A spin glass with local fields on the triangular lattice, repeating every 16 sites

The infinite triangular lattice consists of the integer points (x, y), with metric R² = x² + xy + y². Spins σ = ±1 have H = −Σ J σσ′ − Σ η σ, with bonds on the pairs at R² = 1. The couplings have periods (4,0) and (0,4). Counting x from 0 along each row, the rows y = 0 to 3 of a cell are abcd, efgh, ijkl, mnop. Two letters name a bond, which may cross into the next cell. Unless listed, J = 1 and η = 0.

Sample 1: J = −1 on ah, bc, gj, gk, hk, hl, jm, lp, no; η = −1 on b, i, p; η = 1 on k.
Sample 2: J = −1 on bc, bn, cf, co, dm, dp, eh, ei, fi, kn; η = −1 on e, h, k; η = −2 on d, n.
Sample 3: J = −1 on ah, be, cd, dg, fj, hk, hl, jk, op; η = −1 on n, o; η = 1 on i; η = −2 on p; η = 2 on b, c.
Sample 4: J = −1 on am, dh, ef, eh, fg, kn, lo, mn; η = −1 on e; η = 1 on n; η = −2 on l; η = 2 on c, h, j, m, o.

Bound each sample's ground-state energy per cell, E₀, over all configurations of the infinite lattice.

Per cell, E = −S + 2W, where S is the sum of the strengths |J| and |η|, and W is that sum over the broken (positive) terms. A loop with a negative product of J, or a path [a…b] with a negative product of J and its two end fields, must break one of these terms. If such loops and paths are weighted so that those through each term add to at most its strength, their total weight is at most W. Those tried here repeat no letter, paths have at most 6 terms, and loops must close in the infinite lattice.

Sample 1 has S = 52. Its shortest candidates have 3 terms (adh, aeh, bcf, bco, bno, ehl, fgj, ijm, ilp, jmn, kno, lop), and the best weights give W ≥ 7. Breaking ah, bc, eh, fg, jm, lp, no in every cell would pay for these, but gives cfjg no break. Allowing up to 4, 5 terms (41, 114 candidates) gives 17/2, 10.
The certificate puts weight 1 on bno, jmn, fgkj, [kop], ahgdm, adhle, cfijg, cdplo, ehkli, [bcpi]. So E₀ ≥ −52 + 2·10 = −32.
Setting σ = −1 on the whole cell breaks ah, bc, gj, gk, hk, hl, jm, lp, no, k (a single letter is a field), so W = 10 and E₀ = −32. The shortest loops and paths proved 70% of W. A ground state can break terms with spare strength only at zero density, and here these are ab, an, be, bf, ef, im, kn, mp.

Sample 2 has S = 55. Its shortest candidates have 3 terms ([eh], [kn], abn, adm, aeh, bno, cdp, cfg, cop, ehl, eil, fij, jkn, kno), and the best weights give W ≥ 8. Breaking ad, bn, cf, cp, eh, ei, fi, kn in every cell would pay for these, but gives ahdm no break. Allowing up to 4, 5 terms (43, 135 candidates) gives 9, 10.
The certificate puts weight 1 on aeh, abn, adm, cop, cfg, eil, fij, [kn], [dplh], [dcbe]. So E₀ ≥ −55 + 2·10 = −35.
Setting σ = −1 on the whole cell breaks bc, bn, cf, co, dm, dp, eh, ei, fi, kn, so W = 10 and E₀ = −35. The shortest loops and paths proved 80% of W. Strength is spare on bf, bo, dg, dh, ef, gh, gj, gk, hk, im, ip, jk, jm, jn, kl, ko, lo, mn, mp, no, n.

Sample 3 has S = 57. Its shortest candidates have 3 terms ([bn], [bo], [co], [cp], [ip], [op], abe, adh, aeh, bef, cdp, cop, dgh, ehl, fgj, fij, ghk, gjk, jkn, lop), and the best weights give W ≥ 11. Breaking ad, be, bn, cp, eh, fj, gh, ip, jk, op, o in every cell would pay for these, but gives ahdm no break. Allowing up to 4, 5, 6 terms (53, 166, 585 candidates) gives 11, 25/2, 13.
The certificate puts weight 1 on adh, bef, ehl, fgj, ghk, jkn, [bn], [bo], [ip], cgdp, klpo, cdmilo, [cbamp]. So E₀ ≥ −57 + 2·13 = −31.
Setting σ = +1 on the whole cell breaks ah, be, cd, dg, fj, hk, hl, jk, op, n, o, p, so W = 13 and E₀ = −31. The shortest loops and paths proved 85% of W. Strength is spare on ae, an, cf, ei, fi, ij, jm, mn, no, c.

Sample 4 has S = 62. Its shortest candidates have 3 terms ([hl], [mn], adh, adm, aeh, bef, cfg, dgh, efi, ehl, fgj, jkn, jmn, klo, kno, lop), and the best weights give W ≥ 9. Breaking ad, ae, dh, ef, fg, hl, kn, lo, mn in every cell would pay for these, but gives amjn no break. Allowing up to 4 terms (66 candidates) gives 11.
The certificate puts weight 1 on aeh, adm, cfg, dgh, efi, jkn, klo, [hl], [mn], [cbe], [lpm]. So E₀ ≥ −62 + 2·11 = −40.
Setting σ = +1 on the whole cell breaks am, dh, ef, eh, fg, kn, lo, mn, e, l, so W = 11 and E₀ = −40. The shortest loops and paths proved 82% of W.

All this took 2 s.